The zero-point energy of springs on a graph of six sites and seven bonds

Each site has a position x and a momentum p = −i∂/∂x. Enclose the lowest eigenvalue E₀ of
  (a) 2H = Σ pᵢ² + x₁² + x₂² + x₃² + x₄² + x₅² + x₆² + 3(x₁ − x₂)² + 3(x₁ − x₃)² + 3(x₁ − x₄)² + (x₂ − x₅)² + (x₃ − x₅)² + 3(x₄ − x₅)² + (x₅ − x₆)²
  (b) 2H = Σ pᵢ² + 3x₁² + 2x₂² + 2x₃² + 2x₄² + 3x₅² + 2x₆² + 3(x₁ − x₂)² + 3(x₁ − x₃)² + 3(x₁ − x₄)² + 3(x₂ − x₅)² + 3(x₃ − x₅)² + 3(x₄ − x₅)² + 3(x₅ − x₆)²

Bounds are rounded outwards (lower ones down, upper ones up), and the rounded matrix W has its diagonal lowered where the proof needs it. Percentages come from the rounded numbers as printed.

(a) The potential is xᵀKx/2, with K = [[10, −3, −3, −3, 0, 0], [−3, 5, 0, 0, −1, 0], [−3, 0, 5, 0, −1, 0], [−3, 0, 0, 7, −3, 0], [0, −1, −1, −3, 7, −1], [0, 0, 0, 0, −1, 2]]. Dropping the springs gives E₀ ≥ 3, and a product of Gaussians gives E₀ ≤ ½Σ√Kᵢᵢ = √2/2 + √5 + √7 + √10/2 ≤ 7.1701. The exact answer is ½ tr √K, so let W be a rounded, symmetric √K. With A = ∇ + Wx and R = K − W², 2H = A†·A + ΣWᵢᵢ + xᵀRx. If R is diagonally dominant then R ⪰ 0, and ½ tr W is a lower bound. The energy of the state exp(−xᵀWx/2) exceeds that by ¼ tr(RW⁻¹), which is at most (tr R)/(4w) if W ⪰ w > 0.

Keeping only the diagonal and the bonds, take W = [[2.7, −0.6, −0.6, −0.6, 0, 0], [−0.6, 1.7, 0, 0, −0.3, 0], [−0.6, 0, 1.7, 0, −0.3, 0], [−0.6, 0, 0, 2.1, −0.6, 0], [0, −0.3, −0.3, −0.6, 2.2, −0.3], [0, 0, 0, 0, −0.3, 1.2]].
Then R = [[1.63, −0.36, −0.36, −0.12, −0.72, 0], [−0.36, 1.66, −0.45, −0.54, 0.17, −0.09], [−0.36, −0.45, 1.66, −0.54, 0.17, −0.09], [−0.12, −0.54, −0.54, 1.87, −0.42, −0.18], [−0.72, 0.17, 0.17, −0.42, 1.53, 0.02], [0, −0.09, −0.09, −0.18, 0.02, 0.47]], whose diagonal dominates by 0.07, 0.05, 0.05, 0.07, 0.03, 0.09. So E₀ ≥ 5.8. Gershgorin's discs give w = 0.7, and E₀ ≤ 5.8 + 8.82/(4·0.7) = 8.95, which does not improve on the earlier upper bound.

Take W = [[2.92, −0.62, −0.62, −0.58, −0.12, −0.02], [−0.62, 2.08, −0.1, −0.12, −0.26, −0.02], [−0.62, −0.1, 2.08, −0.12, −0.26, −0.02], [−0.58, −0.12, −0.12, 2.44, −0.62, −0.04], [−0.12, −0.26, −0.26, −0.62, 2.48, −0.26], [−0.02, −0.02, −0.02, −0.04, −0.26, 1.34]].
Then R = [[0.3536, −0.0632, −0.0632, −0.1152, −0.0392, 0.006], [−0.0632, 0.1968, −0.0508, 0.0088, 0.0056, −0.0184], [−0.0632, −0.0508, 0.1968, 0.0088, 0.0056, −0.0184], [−0.1152, 0.0088, 0.0088, 0.2952, −0.092, −0.0264], [−0.0392, 0.0056, 0.0056, −0.092, 0.248, −0.0444], [0.006, −0.0184, −0.0184, −0.0264, −0.0444, 0.134]], whose diagonal dominates by 0.0668, 0.05, 0.05, 0.044, 0.0612, 0.0204. So E₀ ≥ 6.67. Gershgorin's discs give w = 0.96, and E₀ ≤ 6.67 + 1.4244/(4·0.96) ≤ 7.0410.

Hence 6.67 ≤ E₀ ≤ 7.0410, a gap of 9.2% of the upper bound on what the springs add (7.041 − 3 = 4.041). Numerically (uncertified) E₀ ≈ 6.8215, so the upper bound has 59% of the slack.

(b) Now K = [[12, −3, −3, −3, 0, 0], [−3, 8, 0, 0, −3, 0], [−3, 0, 8, 0, −3, 0], [−3, 0, 0, 8, −3, 0], [0, −3, −3, −3, 15, −3], [0, 0, 0, 0, −3, 5]]. Without springs, E₀ ≥ 2√2 + √3 ≥ 4.5604, and a product of Gaussians gives E₀ ≤ ½Σ√Kᵢᵢ = 3√2 + √3 + √5/2 + √15/2 ≤ 9.0293.

Keeping only the diagonal and the bonds, take W = [[3.1, −0.5, −0.5, −0.5, 0, 0], [−0.5, 2.4, 0, 0, −0.5, 0], [−0.5, 0, 2.4, 0, −0.5, 0], [−0.5, 0, 0, 2.4, −0.5, 0], [0, −0.5, −0.5, −0.5, 3.5, −0.5], [0, 0, 0, 0, −0.5, 1.9]].
Then R = [[1.64, −0.25, −0.25, −0.25, −0.75, 0], [−0.25, 1.74, −0.5, −0.5, −0.05, −0.25], [−0.25, −0.5, 1.74, −0.5, −0.05, −0.25], [−0.25, −0.5, −0.5, 1.74, −0.05, −0.25], [−0.75, −0.05, −0.05, −0.05, 1.75, −0.3], [0, −0.25, −0.25, −0.25, −0.3, 1.14]], whose diagonal dominates by 0.14, 0.19, 0.19, 0.19, 0.55, 0.09. So E₀ ≥ 7.85. Gershgorin's discs give w = 1.4, and E₀ ≤ 7.85 + 9.75/(4·1.4) = 5371/560 ≤ 9.5911, which does not improve on the earlier upper bound.

Take W = [[3.2, −0.5, −0.5, −0.5, −0.1, −0.05], [−0.5, 2.65, −0.1, −0.1, −0.5, −0.05], [−0.5, −0.1, 2.65, −0.1, −0.5, −0.05], [−0.5, −0.1, −0.1, 2.65, −0.5, −0.05], [−0.1, −0.5, −0.5, −0.5, 3.65, −0.5], [−0.05, −0.05, −0.05, −0.05, −0.5, 2.05]].
Then R = [[0.9975, −0.2275, −0.2275, −0.2275, −0.09, 0.1375], [−0.2275, 0.455, 0.0175, 0.0175, −0.025, −0.05], [−0.2275, 0.0175, 0.455, 0.0175, −0.025, −0.05], [−0.2275, 0.0175, 0.0175, 0.455, −0.025, −0.05], [−0.09, −0.025, −0.025, −0.025, 0.6675, −0.23], [0.1375, −0.05, −0.05, −0.05, −0.23, 0.5375]], whose diagonal dominates by 0.0875, 0.1175, 0.1175, 0.1175, 0.2725, 0.02. So E₀ ≥ 8.425. Gershgorin's discs give w = 1.35, and E₀ ≤ 8.425 + 3.5675/(4·1.35) = 3925/432 ≤ 9.0857, which does not improve on the earlier upper bound.

Hence 8.425 ≤ E₀ ≤ 9.0293, a gap of 14% of the upper bound on what the springs add (9.0293 − 4.5604 = 4.4689). Numerically E₀ ≈ 8.7267, so the upper bound has 50% of the slack.